Choosing moments to bound the energy of a seven-site cluster with 13 bonds in the attractive Hubbard model

The seven sites have one orbital each, and the 13 bonds are 1–2–3–4–5, 6–7, 1–3, 1–4, 1–5, 1–6, 1–7, 2–4, 2–6 and 3–6. The Hamiltonian is H = −t Σ hᵢⱼ + U Σ nᵢ↑nᵢ↓, where hᵢⱼ = Σσ (c†ᵢσ cⱼσ + h.c.) hops along a bond. Here t = 1 and U = −6, so energies are in units of t.

E₀ is the lowest energy of this finite lattice model with four electrons. Which of 11 families of constraints raise a lower bound on it most cheaply?

Bounds are rounded outwards (lower ones down, upper ones up). Unless stated otherwise, gaps and percentages come from the printed numbers.

The one-electron levels are −4.051, −1, −0.483, 1 (twice), 1.534 and 2, so four free electrons close a shell below a gap of 0.517, at a total of −10.10. With the interaction, the best determinant found gives E₀ ≤ −15.44727, and a Lanczos vector of spin 0 over 441 determinants gives E₀ ≤ −16.55719. Their difference, 1.10992, serves as the correlation energy.

A ground state makes the matrix ⟨A†B⟩ positive semidefinite for A, B in any list of operators, and has ⟨A†(Σnᵢ − 4)⟩ = 0, so the least ⟨H⟩ under these conditions is a lower bound. The first list has 1, cᵢσ, nᵢ, nᵢ↑nᵢ↓, cᵢ↑cᵢ↓, the spins Sᵢ and their adjoints. Averaging over spin rotations and the four permutations of the sites that preserve H leaves 75 unknown moments, and the bound is −22.10276, which up to rounding is the free value plus U for two pairs. No state has the optimal moments found. They make site 4 empty, single and double with probabilities p₀ = 0.601, p₁ = 0.000 and p₂ = 0.399, for which Cauchy–Schwarz limits √(⟨h₁₄⟩² + ⟨h₂₄⟩² + ⟨h₃₄⟩² + ⟨h₄₅⟩²) to √(8p₁)(√p₀ + √p₂) = 0.00, yet they have √(0.780² + 0.645² + 0.645² + 1.339²) = 1.80.

At site 2 the equations of motion are
  [c₂↑, H] = −c₁↑ − c₃↑ − c₄↑ − c₆↑ − 6n₂↓c₂↑,
  [n₂↓c₂↑, H] = −6n₂↓c₂↑ − (n₂↓c₁↑ − S⁻₂c₁↓ + c†₁↓c₂↑c₂↓) − (n₂↓c₃↑ − S⁻₂c₃↓ + c†₃↓c₂↑c₂↓) − (n₂↓c₄↑ − S⁻₂c₄↓ + c†₄↓c₂↑c₂↓) − (n₂↓c₆↑ − S⁻₂c₆↓ + c†₆↓c₂↑c₂↓).
They suggest some of these 11 candidates, each taken together with adjoints, spin-rotated images and i ↔ j:
- Hubbard operators: nᵢ↓cᵢ↑ on the 7 sites
- hops: Σσ c†ᵢσ cⱼσ on the 13 bonds
- singlet pairs: cᵢ↑cⱼ↓ − cᵢ↓cⱼ↑ on the 13 bonds
- spin-dressed electrons: Sᶻᵢcⱼ↑ + S⁻ᵢcⱼ↓ on the 13 bonds
- charge-dressed electrons: nᵢcⱼ↑ on the 13 bonds
- pair-dressed holes: c†ⱼ↓cᵢ↑cᵢ↓ on the 13 bonds
- assisted hops: Σσ (nᵢ,−σ − ½)c†ᵢσ cⱼσ on the 13 bonds
- spin-dressed Hubbard operators: Sᶻᵢ(nⱼ↓ − ½)cⱼ↑ + S⁻ᵢ(nⱼ↑ − ½)cⱼ↓ on the 13 bonds
- distant hops: c†ᵢσ cₖσ′ on the 8 pairs i, k two bonds apart
- distant pairs: cᵢσ cₖσ′ on the 8 pairs i, k two bonds apart
- three-site density matrices: ρ ⪰ 0 on the 23 connected triples

Each round tries every candidate left. The table gives the share of the remaining gap that it closes, and in brackets the moments that it adds. Of those that close at least 2% and a third of the round's largest share, the best per added moment is kept. A row ends when its family is kept. We stop after six rounds. Figures for sets whose bounds aren't printed use unrounded values.

candidate | round 1 | round 2 | round 3 | round 4 | round 5 | round 6
Hubbard operators | 88% (27)
hops | 60% (112) | 0% (101) | 0% (72) | 0% (56) | 0% (31) | 0% (31)
singlet pairs | 4% (63) | 0% (52) | 0% (52) | 1% (33) | 0% (17) | 0% (17)
spin-dressed electrons | 64% (152) | 17% (160) | 30% (227) | 36% (295) | 41% (200)
charge-dressed electrons | 14% (142) | 40% (150)
pair-dressed holes | 0% (135) | 23% (167) | 69% (227)
assisted hops | 69% (322) | 5% (301) | 0.1% (265) | 0% (222) | 0% (102) | 0% (102)
spin-dressed Hubbard operators | 23% (170) | 12% (160) | 11% (291) | 5% (394) | 20% (226) | 28% (310)
distant hops | 8% (82) | 0% (76) | 1% (57) | 6% (57) | 1% (51) | 0.2% (44)
distant pairs | 0% (43) | 0% (37) | 0% (37) | 0% (24) | 0% (24) | 0% (24)
three-site density matrices | 81% (577) | 42% (550) | 59% (454) | 51% (359)

round | added | moments | largest block | seconds for the kept set | E₀ ≥ | gap/correlation energy
1 | Hubbard operators | 102 | 8 | 0.08 | −17.24159 | 62%
2 | charge-dressed electrons | 252 | 18 | 0.1 | −16.96934 | 37%
3 | pair-dressed holes | 479 | 29 | 0.4 | −16.68321 | 11%
4 | three-site density matrices | 838 | 29 | 1.4 | −16.61841 | 5.5%
5 | spin-dressed electrons | 1038 | 40 | 2.2 | −16.59325 | 3.2%
6 | spin-dressed Hubbard operators | 1348 | 51 | 3.0 | −16.58333 | 2.4%

The pair-dressed holes work together with the Hubbard operators: they raise the bound by under 0.001 in round 1, but by 0.159 in round 2. Once the Hubbard operators are in, the gain from three-site density matrices falls from 4.497 to 0.284. Leaving one family out of the final set multiplies its gap by 5.8 (Hubbard operators), 4.9 (charge-dressed electrons), 3.0 (pair-dressed holes), 2.9 (three-site density matrices), 1.87 (spin-dressed electrons) and 1.38 (spin-dressed Hubbard operators).

Here are some uncertified moments of the optima found, beside the symmetry-averaged trial state's. Spin correlations are left out where the energy needn't fix them yet.

moment | round 1 | round 2 | round 6 | trial state
⟨n₁⟩ | 0.634 | 0.537 | 0.520 | 0.528
⟨n₂⟩ | 0.467 | 0.425 | 0.396 | 0.389
⟨n₄⟩ | 0.678 | 0.711 | 0.740 | 0.749
⟨n₅⟩ | 0.538 | 0.596 | 0.604 | 0.597
⟨n₁↑n₁↓⟩ | 0.207 | 0.151 | 0.148 | 0.151
⟨n₂↑n₂↓⟩ | 0.153 | 0.128 | 0.115 | 0.111
⟨n₄↑n₄↓⟩ | 0.260 | 0.270 | 0.279 | 0.283
⟨n₅↑n₅↓⟩ | 0.226 | 0.254 | 0.255 | 0.252
⟨h₁₂⟩ | 0.661 | 0.637 | 0.630 | 0.638
⟨h₁₄⟩ | 0.655 | 0.695 | 0.668 | 0.676
⟨h₁₅⟩ | 0.579 | 0.520 | 0.452 | 0.449
⟨h₂₃⟩ | 0.623 | 0.678 | 0.629 | 0.619
⟨h₂₄⟩ | 0.622 | 0.609 | 0.577 | 0.570
⟨S₁·S₂⟩ | – | – | −0.030 | −0.031
⟨S₁·S₄⟩ | – | – | −0.034 | −0.034
⟨S₁·S₅⟩ | – | – | −0.020 | −0.019
⟨S₂·S₃⟩ | – | – | −0.032 | −0.031

The mean occupations per one-electron orbital, each rounded on its own, are:

level | round 1 | round 2 | round 6 | trial state
−4.051 | 1.886 | 1.851 | 1.794 | 1.797
−1.000 | 1.017 | 1.084 | 1.162 | 1.171
−0.483 | 0.576 | 0.565 | 0.474 | 0.454
1.000 | 0.181 | 0.167 | 0.161 | 0.163
1.534 | 0.156 | 0.095 | 0.129 | 0.132
2.000 | 0.004 | 0.071 | 0.118 | 0.119

With the multipliers checked in interval arithmetic, the families kept give −16.58333 ≤ E₀ ≤ −16.55719. For other values of U, here is the bracket with the first list and Hubbard operators, and the share of it that one more family closes.

U | −8 | −2 | 1 | 2 | 4 | 8 | 16
E₀ ≤ | −19.611 | −11.678 | −9.554 | −9.133 | −8.546 | −7.892 | −7.349
E₀ ≥ | −20.337 | −11.954 | −9.674 | −9.467 | −9.230 | −8.920 | −8.569
hops | 0% | 0% | 1% | 4% | 7% | 8% | 6%
singlet pairs | 0% | 0% | 0% | 6% | 11% | 13% | 10%
spin-dressed electrons | 16% | 32% | 75% | 74% | 74% | 72% | 71%
charge-dressed electrons | 44% | 40% | 54% | 46% | 43% | 43% | 46%
pair-dressed holes | 23% | 23% | 36% | 31% | 28% | 25% | 20%
assisted hops | 8% | 0.1% | 11% | 13% | 18% | 23% | 28%
spin-dressed Hubbard operators | 12% | 10% | 36% | 37% | 39% | 45% | 54%
distant hops | 0% | 0% | 0% | 0% | 1% | 2% | 1%
distant pairs | 0% | 0% | 0% | 0% | 1% | 2% | 1%
three-site density matrices | 48% | 38% | 59% | 54% | 56% | 61% | 67%